The anatomy of a DQG certificate for triplet SeH⁺ at 3 Å, (4e, 6o)

The bond is stretched from 1.49 to 3 Å. H is the Coulomb Hamiltonian of 4 electrons in the 6 natural orbitals of a ³A₂ CASSCF/cc-pVTZ solution, with 15 inner orbitals (8 a₁, 1 a₂, 3 b₁, 3 b₂) kept full. This finite model is defined by its integrals in double precision, and its lower bounds say nothing about the continuum.

Orbitals (C2v labels; main atomic weights; outer means beyond the valence shells):
1 (a₁): σ; Se 4p 58%, H 1s 42%
2 (b₁), 3 (b₂): Se 4pπ
4 (a₁): σ*; H 1s 57%, Se 4p 41%
5 (a₁), 6 (a₂): outer Se dδ

The determinant Φ with occupations |211000⟩ and unpaired spins up lies at −2399.9288 hartree. E is H's lowest triplet eigenvalue, in millihartree (mEh) from there, and −E will be called the correlation energy. Which spin and symmetry blocks of the D, Q and G conditions carry the lower bound, and which squares hold its slack?

Energy bounds are rounded outwards (lower ones down, upper ones up). The gaps and percentages that follow come from the printed numbers, except the channels' shares in Φ and Ψ, which are rounded to add up to 100%.

⟨H⟩ is linear in the one- and two-electron density matrices (the moments), so its minimum under conditions that every state obeys is a lower bound, here certified in interval arithmetic. The minimizing moments are called the optimum. With annihilators a, occupations n = a†a and their total N, ⟨B†B⟩ ≥ 0 for any linear combination B of monomials aa (D), a†a† (Q) or a†a (G). For aaa (T1) or a†aa (T2), the three-electron terms cancel in ⟨B†B + BB†⟩ ≥ 0. T2′ is ⟨B†B + CC†⟩ ≥ 0, where C is of type a†aa and B adds single annihilators to it. The moments are averaged over the triplet (Φ's and Ψ's below, too), and obey the sum rules ⟨S²⟩ = 2 and ⟨X(N − 4)⟩ = 0 for X = 1 or a†a. So the 4 electrons form 2 singlet and 4 triplet pairs, and the 8 holes 9 and 19. The singlet operators are P(p,q) = (a_p↑a_q↓ + a_q↑a_p↓)/√2, P(p,p) = a_p↑a_p↓ and C(p,q) = (a†_p↑a_q↑ + a†_p↓a_q↓)/√2, and the triplets are represented by R(p,q) = a_p↑a_q↑ and M(p,q) = a†_p↑a_q↓. Each condition thus splits into a singlet and a triplet channel, which are matrices with a row for each operator.

Full CI (28 ³A₂ functions) gives a state Ψ with the leading weights |211000⟩ 0.524, |111100⟩ 0.255, |011200⟩ 0.217, |200011⟩ 0.0019, |100111⟩ 0.00089, |000211⟩ 0.00076 and occupations 1.308, 0.996, 0.996, 0.692, 0.004, 0.004. With such a weight, Φ may lie well above the Hartree–Fock determinant, which would make relative gaps look smaller. Ψ proves E ≤ −137.2125 and is numerically exact, so a lower bound's gap to that is its own slack. DQG gives E ≥ −140.82 in 0.04 s, a gap of 3.6075 mEh, or 2.6% of the correlation energy.

The multipliers found write H − L = Σ w B†B, with L the bound and w ≥ 0 in mEh, up to the sum rules and the spin average. So in Φ the squares add up to −L = 140.82 mEh. These are the largest, with the leading terms of each normalized B (all such details are uncertified).
block | terms of B that annihilate Φ | its other terms | w | ⟨B†B⟩ in Φ | product
D singlet A₁ | 0.75 P(1,4) + 0.55 P(4,4) | 0.37 P(1,1) | 399 | 0.13 | 51.9
G singlet A₁ | 0.65 C(1,4) + 0.32 C(4,4) + … | 0.43 C(4,1) − 0.32 C(2,2) − 0.32 C(3,3) + 0.32 C(1,1) | 191 | 0.18 | 34.4
Q singlet A₁ | 0.81 P†(1,1) + 0.25 P†(1,4) + … | 0.53 P†(4,4) | 45.9 | 0.29 | 13.3
D singlet A₁ | 0.66 P(1,4) − 0.61 P(4,4) + … | −0.42 P(1,1) | 44.2 | 0.18 | 7.96
That is 76% of the sum.

In Ψ they add up to the gap, and the bound would be exact if every B annihilated Ψ. These are the largest there.
block | terms of B that annihilate Φ | its other terms | w | ⟨B†B⟩ in Ψ | product
G triplet A₁ | 0.77 M(1,4) + 0.29 M(4,4) + 0.19 M(5,5) + … | −0.48 M(4,1) + 0.07 M(2,2) + 0.07 M(3,3) | 28.8 | 0.067 | 1.93
G singlet B₁ | 0.64 C(1,2) − 0.52 C(2,4) + … | −0.42 C(4,2) + 0.37 C(2,1) | 44.6 | 0.0063 | 0.281
G singlet B₂ | 0.64 C(1,3) − 0.52 C(3,4) + … | −0.42 C(4,3) + 0.37 C(3,1) | 44.6 | 0.0063 | 0.281
D triplet A₁ | 0.72 R(4,5) − 0.70 R(1,5) | none above 0.01 | 157 | 0.0012 | 0.188
That is 74% of the sum.

Each channel's share of those two sums, over all its squares before rounding, and the bound without it:
channel | rows | in Φ | in Ψ | E ≥ without it | factor on the gap
D singlet | 21 | 46% | 4% | −161.7 | ×6.79
D triplet | 15 | 2% | 12% | −149.67 | ×3.45
Q singlet | 21 | 9% | 4% | −141.09 | ×1.07
Q triplet | 15 | < 1% | < 1% | −140.82 | ×1.00
G singlet | 36 | 38% | 26% | −150.31 | ×3.63
G triplet | 36 | 5% | 54% | −140.98 | ×1.04

Without the D singlet, the optimum violates D, for example on orbitals 1 [σ] and 4 [σ*]. Take B₁ = a₁↓a₁↑ and B₂ = a₄↓a₄↑.
rounded mean of | Ψ | optimum
B₁†B₁ = n₁↑n₁↓ | 0.526 | 0.587
B₂†B₂ = n₄↑n₄↓ | 0.218 | 0.214
B₁†B₂ = a†₁↑a†₁↓a₄↓a₄↑ | −0.338 | −0.402
In the last column the cross term's size exceeds the Cauchy–Schwarz limit √(0.587×0.214) = 0.354. For B = B₁ + 2B₂, ⟨B†B⟩ = 0.587 + 4×0.214 − 4×0.402 = −0.165, against 0.046 in Ψ.

Without the G singlet, the optimum violates G, for example on orbitals 5, 6 [outer Se dδ]. For B = a†₅↑a₆↑, B†B = (1−n₅↑)n₆↑ = n₆↑ − n₅↑n₆↑ has the mean 0.001 in Ψ, but −0.005 in that optimum.

Without the D triplet, the optimum violates D, for example on orbitals 2, 3 [Se 4pπ] and 5, 6 [outer Se dδ]. Take B₁ = a₃↑a₂↑ and B₂ = a₆↑a₅↑.
rounded mean of | Ψ | optimum
B₁†B₁ = n₂↑n₃↑ | 0.332 | 0.336
B₂†B₂ = n₅↑n₆↑ | 0.001 | 0.003
B₁†B₂ = a†₂↑a†₃↑a₆↑a₅↑ | −0.020 | −0.058
For B = B₁ + 4B₂, the last column gives ⟨B†B⟩ = 0.336 + 16×0.003 − 8×0.058 = −0.080, against 0.188 in Ψ.

Without the Q singlet, the optimum violates Q, for example on orbitals 1 [σ] and 4 [σ*]. Take B₁ = a†₄↑a†₄↓ and B₂ = a†₁↑a†₁↓.
rounded mean of | Ψ | optimum
B₁†B₁ = (1−n₄↑)(1−n₄↓) = 1 − n₄↑ − n₄↓ + n₄↑n₄↓ | 0.526 | 0.693
B₂†B₂ = (1−n₁↑)(1−n₁↓) = 1 − n₁↑ − n₁↓ + n₁↑n₁↓ | 0.218 | 0.259
B₁†B₂ = a₄↓a₄↑a†₁↑a†₁↓ = a†₁↑a†₁↓a₄↓a₄↑ | −0.338 | −0.434
In the last column the cross term's size exceeds the Cauchy–Schwarz limit √(0.693×0.259) = 0.424. For B = 2B₁ + 3B₂, ⟨B†B⟩ = 4×0.693 + 9×0.259 − 12×0.434 = −0.105, against 0.010 in Ψ.

Without the G triplet, the optimum violates G, for example on orbital 4 [σ*]. For B = a†₄↑a₄↓, B†B = (1−n₄↑)n₄↓ = n₄↓ − n₄↑n₄↓ has the mean 0.128 in Ψ, but −0.004 in that optimum.

Dropping a single symmetry block of G gives these lower bounds, and factors on the gap.
symmetry | rows | singlet | triplet
A₁ | 12 | −141.43 (×1.17) | −140.98 (×1.04)
A₂ | 8 | −141.46 (×1.18) | −140.82 (×1.00)
B₁ | 8 | −141.65 (×1.23) | −140.82 (×1.00)
B₂ | 8 | −141.65 (×1.23) | −140.82 (×1.00)

Adding three-index channels to DQG, one at a time:
added | rows | E ≥ | gap closed | seconds
T1 doublet | 70 | −138.133 | 74% | 0.1
T1 quartet | 20 | −140.82 | 0% | 0.07
T2′ doublet | 222 | −137.2252 | 99.6% | 0.3
T2′ quartet | 90 | −139.29 | 42% | 0.1
all four | 402 | −137.2252 | 99.6% | 0.4